Casimir bounds for a Heisenberg magnet on an infinite decorated chain of three sites per cell

Site i has spin sᵢ and spin vector Sᵢ (ħ = 1). H is the sum of h over all shifts of the site numbers by multiples of 3. Enclose the ground-state energy per cell, e₀, for
  (a) h = 4S₁·S₂ + S₁·S₃ + 3S₁·S₄ + 4S₁·S₅ + 4S₂·S₄ + 3S₃·S₆, with spin 1/2 on sites 1 and 2; 5/2 on site 3
  (b) h = S₁·S₂ + 5S₁·S₃ + 3S₁·S₄ + 3S₁·S₅ + 5S₂·S₄ + 3S₃·S₆, with all spins 3/2

(a) Giving each term its own lowest eigenvalue, e₀ ≥ −157/4. Larger blocks can do better, and the addition of angular momenta solves some of them. Translates of a term count as the same term.

If the spins of two groups of sites add up to p ≥ q, the scalar product of their spin vectors is at least −q(p + 1). Allowing stars (a site with some of its neighbours), write h as the sum of the left sides in
  (5/2)S₄·(S₂ + S₅ + S₈) ≥ −(5/2)·(1/2)·(5/2) = −25/8
  (1/2)S₄·(S₁ + S₂ + S₅ + S₇ + S₈) ≥ −(1/2)·(1/2)·(7/2) = −7/8
  S₄·(S₁ + S₂ + S₅ + S₆ + S₇ + S₈) ≥ −(1/2)·6 = −3
  (3/2)S₆·(S₃ + S₉) ≥ −(3/2)·(5/2)·6 = −45/2
The shared terms add up: 5/2 + 1/2 + 1 = 4 for S₂·S₄, S₁·S₂, S₁·S₅; (1/2)·2 + 1·2 = 3 for S₁·S₄; (3/2)·2 = 3 for S₃·S₆. So e₀ ≥ −59/2 = −29.5.

Over all pairs of a group with total spin S, Σ Sᵢ·Sⱼ = [S(S+1) − Σ sᵢ(sᵢ+1)]/2. Allowing fully connected groups, write h as the sum of the left sides in
  (3/2)S₄·(S₂ + S₈) ≥ −(3/2)·(1/2)·2 = −3/2
  S₄·(S₂ + S₅ + S₆ + S₈) ≥ −(1/2)·5 = −5/2
  (3/2)S₆·(S₃ + S₉) ≥ −45/2
  (3/2)[S₁·S₂ + S₁·S₄ + S₂·S₄] ≥ (3/2)(3/4 − 3·(3/4))/2 = −9/8
  (3/2)[S₁·S₄ + S₁·S₅ + S₄·S₅] ≥ −9/8
Here 3/2 + 1 + 3/2 = 4 for S₂·S₄, S₁·S₅; 1 + 3/2 + 3/2 = 4 for S₁·S₂; (3/2)·2 = 3 for S₃·S₆; 3/2 + 3/2 = 3 for S₁·S₄. So e₀ ≥ −115/4 = −28.75. Allowing bipartite blocks (two groups with every bond between them) gains nothing.

For an upper bound, take the state, repeated every six sites, with
  S₂ + S₅ (spin 1) and S₁ + S₄ (spin 1) coupled to spin 0, with scalar product −2
  S₃ᶻ = −5/2, S₆ᶻ = 5/2
In a group of sites at its largest spin p, Sᵢ acts as sᵢ/p times the group's spin, and an inner bond gives sᵢsⱼ. A bond between separate factors of the state gives ⟨Sᵢᶻ⟩⟨Sⱼᶻ⟩. Two cells give e₀ ≤ [4·(−1/2) + 3·(1/4) + 4·(−1/2) + 4·(−1/2) + 3·(−5/2)·(5/2) + 4·(−1/2) + 3·(5/2)·(−5/2)]/2 = −179/8 = −22.375.

Hence −28.75 ≤ e₀ ≤ −22.375, a gap of 28% of the trial energy's depth below the spectrum's mean (at 0). A ring of 9 sites, which the trial state does not fit, gives −17.201 (uncertified).

(b) Term by term, e₀ ≥ −75.

Allowing stars, write h as the sum of the left sides in
  (3/2)S₄·S₂ ≥ −(3/2)·(3/2)·(5/2) = −45/8
  (1/2)S₄·(S₂ + S₆) ≥ −(1/2)·(3/2)·4 = −3
  (3/2)S₄·(S₂ + S₆ + S₈) ≥ −(3/2)·(3/2)·(11/2) = −99/8
  (1/2)S₄·(S₁ + S₂ + S₆ + S₇ + S₈) ≥ −(1/2)·(3/2)·(17/2) = −51/8
  S₄·(S₁ + S₂ + S₅ + S₆ + S₇ + S₈) ≥ −(3/2)·10 = −15
  (3/2)S₆·(S₃ + S₄ + S₉) ≥ −99/8
Here 3/2 + 1/2 + 3/2 + 1/2 + 1 = 5 for S₂·S₄; 1/2 + 3/2 + 1/2 + 1 + 3/2 = 5 for S₁·S₃; 3/2 + 1/2 + 1 = 3 for S₁·S₅; (1/2)·2 + 1·2 = 3 for S₁·S₄; (3/2)·2 = 3 for S₃·S₆. So e₀ ≥ −219/4 = −54.75.

Allowing fully connected groups, write h as the sum of the left sides in
  (1/2)S₄·S₂ ≥ −(1/2)·(3/2)·(5/2) = −15/8
  (1/2)S₄·(S₂ + S₆) ≥ −3
  2S₄·(S₂ + S₆ + S₈) ≥ −2·(3/2)·(11/2) = −33/2
  S₄·(S₁ + S₂ + S₆ + S₇ + S₈) ≥ −(3/2)·(17/2) = −51/4
  (3/2)S₆·(S₃ + S₄ + S₉) ≥ −99/8
  S₁·S₂ + S₁·S₄ + S₂·S₄ ≥ (3/4 − 3·(15/4))/2 = −21/4
Here 1/2 + 1/2 + 2 + 1 + 1 = 5 for S₂·S₄; 1/2 + 2 + 1 + 3/2 = 5 for S₁·S₃; 2 + 1 = 3 for S₁·S₅; 1·2 + 1 = 3 for S₁·S₄; (3/2)·2 = 3 for S₃·S₆. So e₀ ≥ −207/4 = −51.75. Allowing bipartite blocks gains nothing.

For an upper bound, take the state, repeated every six sites, with
  S₁ᶻ = S₂ᶻ = S₆ᶻ = −3/2, S₃ᶻ = S₄ᶻ = S₅ᶻ = 3/2
Two cells give e₀ ≤ [(−3/2)·(−3/2) + 5·(−3/2)·(3/2) + 3·(−3/2)·(3/2) + 3·(−3/2)·(3/2) + 5·(−3/2)·(3/2) + 3·(3/2)·(−3/2) + (3/2)·(3/2) + 5·(3/2)·(−3/2) + 3·(3/2)·(−3/2) + 3·(3/2)·(−3/2) + 5·(3/2)·(−3/2) + 3·(−3/2)·(3/2)]/2 = −81/2 = −40.5.

Hence −51.75 ≤ e₀ ≤ −40.5, a gap of 28% of the trial energy's depth below the spectrum's mean (at 0).